Moment hierarchy for the spin-1/2 XXZ model on a bond-depleted checkerboard lattice, J = (0.2, 1, −0.4), Δ = 2

Spins 1/2 with Pauli matrices X, Y, Z sit on an infinite checkerboard lattice with 1/3 of its bonds removed. Its 2D cell has four sites (A, B1, B2, C), and B1(0,−1) is B1 shifted by (0,−1) cells. Each cell's eight bonds form three symmetry classes:
class 1, J₁ = 0.2: A–B1, A–B1(0,−1), A–B2, A–B2(−1,0) (making a connected net)
class 2, J₂ = 1: A–C, A–C(−1,−1) (making chains)
class 3, J₃ = −0.4: B1–B2, B1–B2(−1,1) (making chains)
H = Σ J (XᵢXⱼ + YᵢYⱼ + Δ ZᵢZⱼ) counts each bond once, with Δ = 2. Bound the ground-state energy per site, e.

Bounds and proved ranges are rounded outwards (lower ends down, upper ends up). Gaps and percentages come from the printed numbers.

Let t₁, t₂, t₃ be the means of ⟨XX + YY⟩ over each class and z₁, z₂, z₃ those of ⟨ZZ⟩ over each class. Then e = 0.2 t₁ + 0.5 t₂ − 0.2 t₃ + 0.4 z₁ + z₂ − 0.4 z₃. Averaged over spin rotations about z, a bond has ⟨XX⟩ = ⟨YY⟩ = t/2. One bond splits into blocks with ZZ = −1 and 1, with levels −0.8, 0, 0.4 in class 1; −4, 0, 2 in class 2; 0, 1.6, −0.8 in class 3. Term by term, e ≥ −(3/2) × 0.8 − (1/2) × 4 = −3.2000.

Any state bounds e from above. These repeat a unit along the given cell vectors, perhaps with commuting or disjoint gates on top, so that interval arithmetic can evaluate them on the infinite lattice.
optimized unit | repeated by | e ≤
four unentangled spins | (1,0) (0,1) | −1.8 + 10⁻⁶
four spins with 8 commuting gates exp(−iθSᶻSᶻ), one a bond, in local axes | (1,0) (0,1) | −1.9707
one 16-site and one 8-site cluster | (2,0) (0,3) | −1.9567
one 16-site and one 4-site cluster joined by five 4-site gates | (2,−1) (1,2) | −1.9749

The matrix ⟨P†Q⟩ over any list of operators is positive semidefinite in every state. A ground state averaged over symmetries keeps its energy, so entries can be equated under translations and 4 point operations, and many vanish or coincide by spin symmetries and time reversal. Optimizing over the remaining entries, or moments, is a semidefinite program, whose dual certificate is verified in interval arithmetic. Lists are centred on A, B1 and C, with 1 included, and reach is the sum of an operator's sites' distances from the centre, in bonds. For example, with A, B1, C, B2 as sites 0 to 3, the matrix's real part includes
P \ Q | X₀ | X₁ | X₂ | iZ₀Y₂ | iZ₀Y₃
X₀ | 1 | (1/2)t₁ | (1/2)t₂ | (1/2)t₂ | (1/2)t₁
X₁ | (1/2)t₁ | 1 | ⟨X₁X₂⟩ | 0 | 0
X₂ | (1/2)t₂ | ⟨X₁X₂⟩ | 1 | −z₂ | 0
iZ₀Y₂ | (1/2)t₂ | 0 | −z₂ | 1 | ⟨X₁X₂⟩
iZ₀Y₃ | (1/2)t₁ | 0 | 0 | ⟨X₁X₂⟩ | 1

rung | operators added (how many at each centre) | moments | e ≥ | relative gap to −1.9749 | seconds
1 | X, Y, Z to reach 1 (21+15+9); H's own bond strings to reach 1 (18+12+6) | 24 | −2.0681 | 4.7% | <0.1
2 | X, Y, Z to reach 2 (51+51+39); H's own bond strings to reach 2 (24+18+6) | 131 | −2.0681 | 4.7% | <0.1
3 | other Pauli strings on bonds to reach 2 (48+36+12) | 164 | −2.0177 | 2.2% | <0.1
4 | products of spins two steps apart to reach 2 (207+144+99) | 873 | −1.9961 | 1.1% | 0.5
5 | three-spin products to reach 2 (405+162+27) | 873 | −1.9904 | 0.78% | 0.7
6 | H's own bond strings to reach 4 (66+66+48); other Pauli strings on bonds to reach 4 (132+132+96); products of spins two steps apart to reach 3 (279+252+99); three-spin products to reach 3 (675+486+297) | 4395 | −1.9826 | 0.39% | 29
Three-spin products live on connected triples.

Starting from rung 5's −1.9904, each group of operators is either dropped or extended by one shell, and the extensions' gains were used to choose rung 6:
operators | e ≥ if dropped | next reach (how many) | moments | e ≥ if extended
X, Y, Z | −1.9904 | 3 (129+111+87) | 2594 | −1.9877
H's own bond strings | −1.9904 | 3 (54+54+36) | 1496 | −1.9882
other Pauli strings on bonds | −1.9904 | 3 (108+108+72) | 1615 | −1.9856
products of spins two steps apart | −2.0044 | 3 (279+252+99) | 1876 | −1.9900
three-spin products | −1.9961 | 3 (675+486+297) | 2211 | −1.9826
Dropping products of spins two steps apart costs most, 0.014 or 90% of that rung's gap. Of the extensions that were run, that of three-spin products gains most, 0.0078 or 50% of that rung's gap. Adding other Pauli strings on bonds gained 0.0504 at first, but none of that is lost by dropping them now.

Rung 6 raises the −3.2000 found by hand to −1.9826, with a separate certificate that isn't printed. So −1.9826 ≤ e ≤ −1.9749, which is 0.1749 to 0.1826 below the unentangled state's −1.8. Quantum Monte Carlo on 1024 sites at temperature 1/10 gives an uncertified −1.9799 ± 0.0005. Minimizing and maximizing a mean under rung 5 and e ≤ −1.9749 bounds it too.
symmetry-averaged mean | rung 6, uncertified | best trial state | proved range
t₁ | −0.116 | −0.066 | −0.266 to 0.010
t₂ | −0.656 | −0.634 | −0.895 to −0.499
t₃ | 0.005 | 0.002 | not run
z₁ | −0.868 | −0.885 | not run
z₂ | −0.886 | −0.892 | not run
z₃ | 0.993 | 0.996 | ≥ 0.930
XX on A–A(1,0) (2 steps) | 0.006 | not run | −0.092 to 0.104
XX on A–B1(−1,0) (2 steps) | −0.010 | not run | −0.098 to 0.085
XX on A–C(−1,0) (3 steps) | −0.009 | not run | −0.176 to 0.166
XX on A–B1(1,0) (3 steps) | −0.009 | not run | not run
XX on A–C(−2,0) (4 steps) | −0.148 | not run | not run

At other values of Δ, rung 5 and a state with commuting gates, its repeating unit and angles chosen afresh for each row, give these bounds, beside some of the rung's uncertified means:
Δ | e ≥ | e ≤ | relative gap | z₁ | z₂ | z₃ | XX on A–A(1,0)
0.5 | −1.1487 | −1.0810 | 6.3% | −0.07 | −0.45 | −0.28 | 0.28
1 | −1.2662 | −1.1787 | 7.4% | −0.26 | −0.61 | 0.33 | 0.12
1.5 | −1.6018 | −1.5634 | 2.5% | −0.70 | −0.81 | 0.98 | 0.05
2.5 | −2.4025 | −2.3914 | 0.46% | −0.90 | −0.92 | 0.99 | 0.01
3 | −2.8271 | −2.8202 | 0.24% | −0.93 | −0.94 | 1.00 | 0.005
4 | −3.6953 | −3.6921 | 0.087% | −0.96 | −0.97 | 1.00 | 0.001